Proving Temple's hypothesis for ¹A₁, ³A₁ and ³T₂ in LiH₄⁵⁺ (centred tetrahedron, R = 2.5 bohr)

Two electrons move in the continuum around fixed nuclei: H(1), H(2), H(3) and H(4) form a regular tetrahedron, at a distance R from Li at its centre, where R = 2.5. In atomic units Ĥ = h₁ + h₂ + 1/r₁₂, with h = −∇²/2 − 3/r_Li − 1/r_H(1) − 1/r_H(2) − 1/r_H(3) − 1/r_H(4). Energies omit the nuclear repulsion, 4·3/2.5 + 6·1/4.082 ≈ 6.270. The point group is Td, with Li at (0, 0, 0) and H(1) at (1.44, 1.44, 1.44) and the others placed by symmetry. In each of the sectors ¹A₁ (totally symmetric), ³A₁ and ³T₂ (transforming like z), the levels are E₀ ≤ E₁ ≤ …, with each multiplet counted once. How much repulsion must a bound on E₁ keep for Temple's inequality to bound E₀?

Bounds are rounded outwards (lower ones and ρ down, upper ones up). Gaps and widths come from the printed numbers, and the gaps are rounded up.

For a normalized ψ of K symmetrized correlated Gaussians, λ = ⟨Ĥ⟩ is an upper bound and r = (Ĥ − λ)ψ is the residual. If λ < ρ ≤ E₁, then (Ĥ − E₀)(Ĥ − ρ) ≥ 0, which gives Temple's E₀ ≥ λ − ‖r‖²/(ρ − λ). Even with half its kinetic energy, h is certified to stay above −12.8. So with T the electrons' kinetic energy and any s > 0, Ĥ + c ≥ (T + s)/2 for c = 25.6 + s/2. Dividing the product by Ĥ + c discounts the residual's short wavelengths, and gives the weighted bound E₀ ≥ λ − μ(ρ + c)/(ρ − λ) for a certified μ ≥ 2⟨r|(T + s)⁻¹|r⟩. Both norms are rounded up far enough to cover the rounding of λ.

The states of h below −1.29 are counted by the eigenvalues above 1 of its Birman–Schwinger kernel. Expanding that in 1925 Sturmians, with a bound on the rest, shows that eigenvalue number 22 is at most 0.965, so there are only 21: 4×a₁ + 4×t₂ + e + t₁. Gaussian orbitals |i⟩ approximate those, and 2×t₂ + 2×a₁ more, marked °, allow for correlation. Bounds on their residuals prove h ≥ Σ eᵢ|i⟩⟨i| − 1.29(1 − P), where P projects on all 29. These are the main ones used below, with their radius about the centre of charge, their mean inverse distance from each kind of centre (which shows where they sit) and their e:

orbital | √⟨r²⟩ | ⟨1/r_Li⟩ | ⟨1/r_H(1)⟩ | e
1a₁ | 0.577 | 3.00 | 0.40 | −6.101
1t₂ | 1.81 | 0.74 | 0.43 | −2.749
2a₁ | 2.05 | 0.76 | 0.43 | −2.743
2t₂ | 2.48 | 0.53 | 0.47 | −2.097
3a₁ | 2.8 | 0.60 | 0.45 | −1.796
3t₂ | 3.0 | 0.49 | 0.33 | −1.687
4a₁ | 3.5 | 0.36 | 0.32 | −1.486
4t₂ | 3.3 | 0.35 | 0.31 | −1.334
5t₂° | 2.9 | 0.58 | 0.58 | −1.088
5a₁° | 2.7 | 1.39 | 0.55 | −0.717
6t₂° | 2.1 | 1.16 | 0.46 | −0.653
6a₁° | 2.5 | 1.74 | 0.52 | −0.422

Without repulsion a configuration has its bare energy, the sum of its e. A state with an electron outside P is only known to lie above −6.101 − 1.29 = −7.391, a ceiling on every bound from these orbitals. Bazley's projection restores part of the repulsion: by Cauchy–Schwarz, 1/r₁₂ is at least the operator that is (Q r₁₂ Q)⁻¹ on a set Q of configurations and 0 elsewhere, so that replacement lowers every level. A bound is set either by an eigenvalue of the matrix inside Q or by something left outside. Q starts from the lowest two configurations. Each later step adds the lowest one outside if that holds the bound down, and otherwise the one that gains most at that step. The first few give a certificate: with their bare energies D on a diagonal and a rounded matrix M ≥ Q r₁₂ Q, completing squares in D + M⁻¹ − x leaves as many negative ones as there are eigenvalues below x. That is done with the exact M⁻¹ and shown rounded, without terms under 0.0005, and rounding M and x can leave it a little below the table's row for the same configurations. The conclusions use each table's last row, and not these short certificates. Each table also shows how far below λ the two bounds on E₀ fall with that ρ, rounded up.

¹A₁ has 6·7/2 (a₁⊗a₁) + 6·7/2 (t₂⊗t₂) + 1·2/2 (e⊗e) + 1·2/2 (t₁⊗t₁) = 44 configurations. With K = 64 (79 s), λ = −10.4804049, ‖r‖² = 0.471, s = 5, c = 28.1 and μ = 4.29×10⁻⁶.

added to Q | its bare energy | ρ set by | ρ | ρ − λ | Temple gap | weighted gap
nothing |  | 1a₁ 2a₁ | −8.844 | 1.6364049 | 0.288 | 0.0000505
(1a₁)² | −6.101 − 6.101 = −12.202 | 1a₁ 2a₁ | −8.844 | 1.6364049 | 0.288 | 0.0000505
1a₁ 2a₁ | −6.101 − 2.743 = −8.844 | Q's matrix | −8.313 | 2.1674049 | 0.218 | 0.0000392
1a₁ 3a₁ | −6.101 − 1.796 = −7.897 | Q's matrix | −8.293 | 2.1874049 | 0.216 | 0.0000389
1a₁ 6a₁° | −6.101 − 0.422 = −6.523 | Q's matrix | −8.284 | 2.1964049 | 0.215 | 0.0000388
1a₁ 5a₁° | −6.101 − 0.717 = −6.818 | Q's matrix | −8.270 | 2.2104049 | 0.214 | 0.0000385
1a₁ 4a₁ | −6.101 − 1.486 = −7.587 | Q's matrix | −8.259 | 2.2214049 | 0.213 | 0.0000384
all 44 |  | Q's matrix | −8.240 | 2.2404049 | 0.211 | 0.0000381

Dropping the repulsion already gives ρ > λ. For the first three, with x = −8.294:

rows of M | rows of M⁻¹, to four decimals | diagonal of D + M⁻¹ − x
0.730  −0.215  −0.129 | 1.4438  0.1863  0.1078 | −2.4642
−0.215  1.981  −0.543 | 0.1863  0.5587  0.1228 | 0.0087
−0.129  −0.543  2.665 | 0.1078  0.1228  0.4055 | 0.8025

The quadratic form is about −2.464(v₁ − 0.076v₂ − 0.044v₃)² + 0.807(v₃ + 0.162v₂)² + 0.0015v₂². Outside Q nothing is below 1a₁ 4a₁ at −7.587, so E₁ ≥ −8.294, against the table's −8.293.

³A₁ has 6·5/2 (a₁⊗a₁) + 6·5/2 (t₂⊗t₂) = 30 configurations. With K = 64 (76 s), λ = −8.302051, ‖r‖² = 0.605, s = 10, c = 30.6 and μ = 1.61×10⁻⁵.

added to Q | its bare energy | ρ set by | ρ | ρ − λ | Temple gap | weighted gap
nothing |  | 1a₁ 3a₁ | −7.897 | 0.405051 | 1.50 | 0.000903
1a₁ 2a₁ | −6.101 − 2.743 = −8.844 | 1a₁ 3a₁ | −7.897 | 0.405051 | 1.50 | 0.000903
1a₁ 3a₁ | −6.101 − 1.796 = −7.897 | 1a₁ 4a₁ | −7.587 | 0.715051 | 0.847 | 0.000519
1a₁ 4a₁ | −6.101 − 1.486 = −7.587 | Q's matrix | −7.492 | 0.810051 | 0.747 | 0.000460
1a₁ 5a₁° | −6.101 − 0.717 = −6.818 | Q's matrix | −7.471 | 0.831051 | 0.728 | 0.000449
1a₁ 6a₁° | −6.101 − 0.422 = −6.523 | Q's matrix | −7.462 | 0.840051 | 0.721 | 0.000444
1t₂ 6t₂° | −2.749 − 0.653 = −3.402 | Q's matrix | −7.460 | 0.842051 | 0.719 | 0.000443
all 30 |  | Q's matrix | −7.456 | 0.846051 | 0.716 | 0.000441

Dropping the repulsion already gives ρ > λ. For the first three, with x = −7.495:

rows of M | rows of M⁻¹, to four decimals | diagonal of D + M⁻¹ − x
2.02  −0.52  −0.28 | 0.5261  0.0995  0.0393 | −0.8229
−0.52  2.69  0.15 | 0.0995  0.3915  −0.0092 | −0.0105
−0.28  0.15  3.37 | 0.0393  −0.0092  0.3004 | 0.2084

The quadratic form is about −0.823(v₁ − 0.121v₂ − 0.048v₃)² + 0.210(v₃ − 0.021v₂)² + 0.0014v₂². Outside Q nothing is below the ceiling at −7.391, so E₁ ≥ −7.495, against the table's −7.492.

³T₂ has 6·6 (a₁⊗t₂) + 6·5/2 (t₂⊗t₂) + 6·1 (t₂⊗e) + 6·1 (t₂⊗t₁) + 1·1 (e⊗t₁) = 64 configurations. With K = 128 (96 s), λ = −8.242759, ‖r‖² = 0.357, s = 10, c = 30.6 and μ = 5.04×10⁻⁶.

added to Q | its bare energy | ρ set by | ρ | ρ − λ | Temple gap | weighted gap
nothing |  | 1a₁ 2t₂ | −8.198 | 0.044759 | 7.98 | 0.002523
1a₁ 1t₂ | −6.101 − 2.749 = −8.850 | 1a₁ 2t₂ | −8.198 | 0.044759 | 7.98 | 0.002523
1a₁ 2t₂ | −6.101 − 2.097 = −8.198 | 1a₁ 3t₂ | −7.788 | 0.454759 | 0.786 | 0.000253
1a₁ 3t₂ | −6.101 − 1.687 = −7.788 | Q's matrix | −7.751 | 0.491759 | 0.726 | 0.000235
1a₁ 5t₂° | −6.101 − 1.088 = −7.189 | Q's matrix | −7.740 | 0.502759 | 0.711 | 0.000230
1a₁ 6t₂° | −6.101 − 0.653 = −6.754 | Q's matrix | −7.736 | 0.506759 | 0.705 | 0.000228
1t₂ 3a₁ | −2.749 − 1.796 = −4.545 | Q's matrix | −7.735 | 0.507759 | 0.704 | 0.000227
all 64 |  | Q's matrix | −7.726 | 0.516759 | 0.691 | 0.000224

Dropping the repulsion already gives ρ > λ. For the first three, with x = −7.751:

rows of M | rows of M⁻¹, to four decimals | diagonal of D + M⁻¹ − x
1.793  −0.384  −0.452 | 0.6026  0.0959  0.0967 | −0.4964
−0.384  2.400  0.012 | 0.0959  0.4319  0.0136 | −0.0151
−0.452  0.012  2.806 | 0.0967  0.0136  0.3719 | 0.3349

The quadratic form is about −0.496(v₁ − 0.193v₂ − 0.195v₃)² + 0.354(v₃ + 0.091v₂)² + 0.0005v₂². Outside Q nothing is below 1a₁ 4t₂ at −7.435, so E₁ ≥ −7.751.

Below, E₀ is enclosed by λ and the smallest gap. Separate Ritz calculations bound E₁ from above. The width of E₀'s enclosure is given relative to the ionization energy (the ion's ground energy, from a separate trial function, less this level's upper bound: −6.100 + 10.480 = 4.380 for ¹A₁, −6.100 + 8.302 = 2.202 for ³A₁, −6.100 + 8.242 = 2.142 for ³T₂).

sector | leading configurations of E₀ → E₁ (uncertified) | E₀ | width | E₁ | E₁ − E₀
¹A₁ | (1a₁)² (96%) → 1a₁ 2a₁ (89%) | [−10.4804430, −10.4804049] | 0.00087% | [−8.24, −8.203] | [2.240, 2.278]
³A₁ | 1a₁ 2a₁ (97%) → 1a₁ 3a₁ (96%) | [−8.302492, −8.302051] | 0.020% | [−7.456, −7.421] | [0.846, 0.882]
³T₂ | 1a₁ 1t₂ (93%) → 1a₁ 2t₂ (93%) | [−8.242983, −8.242759] | 0.010% | [−7.726, −7.687] | [0.516, 0.556]

The second Ritz value of ψ's Gaussians, −8.155 in ¹A₁ and −7.676 in ³T₂, is above E₁ and would be a false ρ. The lowest triplet is ³A₁, as the same methods give ³T₂ ≥ −8.242983, ³E ≥ −7.515 and at least −7.391 in every other sector.